The order of the low levels of two electrons on four charges 3/2 (regular tetrahedron, R = 1.5 bohr)

Two electrons move in the continuum around fixed point charges: X(1), X(2), X(3) and X(4) form a regular tetrahedron of edge R, where R = 1.5. In atomic units Ĥ = h₁ + h₂ + 1/r₁₂, with h = −∇²/2 − (3/2)/r_X(1) − (3/2)/r_X(2) − (3/2)/r_X(3) − (3/2)/r_X(4). Energies omit the Coulomb energy among the centres, 6·(9/4)/1.5 = 9. The point group is Td, with X(1) at (0.53, 0.53, 0.53), X(2) at (−0.53, −0.53, 0.53), X(3) at (0.53, −0.53, −0.53) and X(4) at (−0.53, 0.53, −0.53). Levels are numbered 1¹A₁, 2¹A₁, … in each sector. How much of their order can be proved?

Bounds are rounded outwards (lower ones down, upper ones up). Gaps come from the printed numbers.

The states of h below −0.88 are counted by the eigenvalues above 1 of its Birman–Schwinger kernel. Expanding that in 1540 Sturmians, with a bound on the rest, shows that eigenvalue number 30 is at most 0.943, so there are only 29: 4×a₁ + 6×t₂ + 2×e + t₁. Gaussian orbitals |i⟩ approximate those, and 2×a₁ + 2×t₂ + e more allow for correlation. Bounds on their residuals prove h ≥ Σ eᵢ|i⟩⟨i| − 0.88(1 − P), where P projects on all 39. These are the main ones used below, with their radius about the centre of charge and their e:

orbital | √⟨r²⟩ | e
1a₁ | 0.996 | −4.840
1t₂ | 1.31 | −3.425
2a₁ | 2.17 | −2.168
2t₂ | 1.97 | −1.982
1e | 2.1 | −1.841
3t₂ | 2.8 | −1.593
3a₁ | 3.7 | −1.225

Without repulsion a configuration has its bare energy, the sum of its e. A state with an electron outside P is only known to lie above −4.840 − 0.88 = −5.720, a ceiling on every bound from these orbitals. Bazley's projection restores part of the repulsion: by Cauchy–Schwarz, 1/r₁₂ is at least the operator that is (Q r₁₂ Q)⁻¹ on a set Q of configurations and 0 elsewhere, so that replacement lowers every level. Here Q holds all 1521 products, and the true Ĥ in the same space gives upper bounds (29 s). Each gap is relative to the level's distance below the one-electron ion at −4.840.

level | leading configuration (uncertified) | its bare energy | lower | upper | gap
1¹A₁ | (1a₁)² 98% | −4.840 − 4.840 = −9.680 | −8.796 | −8.765 | 0.79%
1³T₂ | 1a₁ 1t₂ 99% | −4.840 − 3.425 = −8.265 | −7.637 | −7.628 | 0.32%
1¹T₂ | 1a₁ 1t₂ 95% | −4.840 − 3.425 = −8.265 | −7.401 | −7.357 | 1.7%
1³A₁ | 1a₁ 2a₁ 98% | −4.840 − 2.168 = −7.008 | −6.525 | −6.519 | 0.36%
2¹A₁ | 1a₁ 2a₁ 93% | −4.840 − 2.168 = −7.008 | −6.454 | −6.430 | 1.5%
2¹T₂ | 1a₁ 2t₂ 73% | −4.840 − 1.982 = −6.822 | −6.341 | −6.327 | 0.94%
2³T₂ | 1a₁ 2t₂ 96% | −4.840 − 1.982 = −6.822 | −6.303 | −6.285 | 1.2%
1¹E | (1t₂)² 63% | −3.425 − 3.425 = −6.850 | −6.293 | −6.287 | 0.41%
1³T₁ | (1t₂)² 99% | −3.425 − 3.425 = −6.850 | −6.248 | −6.238 | 0.72%
1³E | 1a₁ 1e 96% | −4.840 − 1.841 = −6.681 | −6.192 | −6.175 | 1.3%
2¹E | 1a₁ 1e 58% | −4.840 − 1.841 = −6.681 | −6.110 | −6.071 | 3.2%
3¹T₂ | 1a₁ 3t₂ 66% | −4.840 − 1.593 = −6.433 | −6.051 | −6.007 | 3.8%
3³T₂ | 1a₁ 3t₂ 96% | −4.840 − 1.593 = −6.433 | −6.040 | −6.033 | 0.59%
4¹T₂ | (1t₂)² 50% | −3.425 − 3.425 = −6.850 | −6.015 | −5.984 | 2.7%
3¹A₁ | (1t₂)² 92% | −3.425 − 3.425 = −6.850 | −6.004 | −5.936 | 6.2%
2³A₁ | 1a₁ 3a₁ 90% | −4.840 − 1.225 = −6.065 | −5.751 | −5.730 | 2.4%

The same calculation puts every other level at −5.725 or above, so exactly 3·1 + 2·2 + 6·3 + 1·6 + 4·9 = 67 states lie lower, counting each level's spin and spatial degeneracy. The proved order is 1¹A₁ < 1³T₂ < 1¹T₂ < 1³A₁ < 2¹A₁ < 2¹T₂ < {2³T₂, 1¹E} < 1³T₁ < 1³E < 2¹E < {3¹T₂, 3³T₂, 4¹T₂, 3¹A₁} < 2³A₁, with chains of overlapping enclosures in braces. Within braces, 3¹T₂ lies below 3¹A₁; 3³T₂ lies below 4¹T₂ and 3¹A₁. Repulsion puts 3³T₂ below 3¹A₁, although 1a₁ 3t₂ starts 0.417 above (1t₂)².

Separate Temple–Lehmann bounds with correlated Gaussians narrow 1¹A₁ to [−8.7684847, −8.7684723], 1³T₂ to [−7.6286601, −7.6286243], 1¹T₂ to [−7.363018, −7.362907], 2¹T₂ to [−6.3318, −6.3304], 3¹T₂ to [−6.0165, −6.0127] and 4¹T₂ to [−5.9970, −5.9935]. That sharpens the order to 1¹A₁ < 1³T₂ < 1¹T₂ < 1³A₁ < 2¹A₁ < 2¹T₂ < {2³T₂, 1¹E} < 1³T₁ < 1³E < 2¹E < 3³T₂ < 3¹T₂ < {3¹A₁, 4¹T₂} < 2³A₁.

Where one configuration makes up at least half of both a triplet and a singlet of the same symmetry, the best of these enclosures test Hund's rule. The means are those of the pure configuration in each spin:

configuration | levels | ⟨r₁₂⟩ | ⟨1/r₁₂⟩ | singlet − triplet | lower level
1a₁ 1t₂ | 1³T₂, 1¹T₂ | 1.73, 1.31 | 0.654, 1.00 | [0.2656063, 0.2657531] | triplet
1a₁ 2a₁ | 1³A₁, 2¹A₁ | 2.25, 2.19 | 0.514, 0.639 | [0.065, 0.095] | triplet
1a₁ 2t₂ | 2³T₂, 2¹T₂ | 2.07, 2.03 | 0.564, 0.630 | [−0.0468, −0.0274] | singlet
1a₁ 1e | 1³E, 2¹E | 2.19, 2.16 | 0.533, 0.579 | [0.065, 0.121] | triplet
1a₁ 3t₂ | 3³T₂, 3¹T₂ | 2.83, 2.81 | 0.420, 0.466 | [0.0165, 0.0273] | triplet